Antiferromagnetic spin-1 bosons on the square lattice at filling 1

Each site of the infinite square lattice holds any number of spin-1 bosons, with Cartesian components a, b, c, total number n and total spin S. A site has 4 neighbours.
H = −Σ_⟨ij⟩ K_ij + Σ u_i, with K_ij = a_i†a_j + b_i†b_j + c_i†c_j + h.c. and u = (3/2)n(n − 1) + (3/8)(S² − 2n).
Bound e, the lowest energy per site at mean density ⟨n⟩ = 1.

Bounds and percentage ranges are rounded outwards (lower ends down, upper ends up). Gaps and other percentages come from the printed numbers.

Anderson's bound writes H as a sum of overlapping cluster Hamiltonians h, each at least its lowest level. A chemical potential handles the density: replacing u by v = u + 1.3n shifts e by 1.3. Each h conserves N = Σ n, so small N can be diagonalized (levels at or near the minimum are rounded down, to certified floors). For the tail of large N, h is bounded by a sum of one-site floors, since ±K_ij ≤ n_i + n_j, and S² ≥ 0 gives u ≥ −(9/4)n + (3/2)n².
A bond has h = −K₁₂ + ¼(v₁ + v₂). For N = 0…5 the lowest levels are 0, −0.675, −1.1713, −1.167, −0.976, −0.246. For whole n the floor is 0.375n² − 1.2375n ≥ 0.7n − 2.4375 on each end, so h ≥ 0.7N − 4.875, which is at least −0.675 from N = 6 on. So e ≥ −1.3 + 2 × (−1.1713) ≥ −3.643.

Trial states bound e from above. The best Gutzwiller product of one-site states that was found has probabilities P(0), P(1), … ≈ 0.285, 0.471, 0.206, 0.035, 0.003, <0.001, … with a condensate amplitude of 0.97. From its unrounded amplitudes, on-site energy 0.91 and hopping −3.767 give e ≤ −2.857. Products of clusters of 2 sites, holding 1/4 of the bonds, give −2.867.

In the table, a cluster's bonds first have equal weights within a class, each with its share of its ends. Then each u, n and bond gets its own weight. The chemical potential is optimized for every entry. Sectors up to the listed N are certified one by one, on symmetric states, which hold the lowest level by Perron–Frobenius. Gaps from the reweighted bounds to −2.867 are relative to T = 3.76, the size of the hopping energy in the cluster product.
clusters | sites | N ≤ | states in the largest sector | e ≥ (equal) | e ≥ (reweighted) | gap | seconds
bonds | 2 | 11 | 2184 | −3.643 | −3.643 | 21% | 0.2
pairs of adjacent bonds | 3 | 10 | 22194 | −3.293 | −3.290 | 11% | 2
4-rings | 4 | 12 | 176660 | −3.231 | −3.231 | 9.7% | 20

At the optimum the 4-site cluster has N = 4, and P(n) ≈ 0.258, 0.507, 0.213, 0.022, <0.001, …, against 0.284, 0.473, 0.206, 0.034, 0.003, <0.001, … in the cluster product. Thus −3.231 ≤ e ≤ −2.867, and the Gutzwiller bound is too high by 0.26% to 10% of T.

With the hopping scaled by s, using reweighted bonds:
s | e ≥ | Gutzwiller e ≤
1/4 | −0.694 | −0.273
1/2 | −1.660 | −1.043
3/4 | −2.649 | −1.928
5/4 | −4.640 | −3.807
3/2 | −5.637 | −4.770
2 | −7.634 | −6.719
As e is concave in s, the true hopping energy at s = 1 is at least (−7.634 + 2.867)/1 = −4.767 and at most (−2.867 + 0.694)/0.75 < −2.897.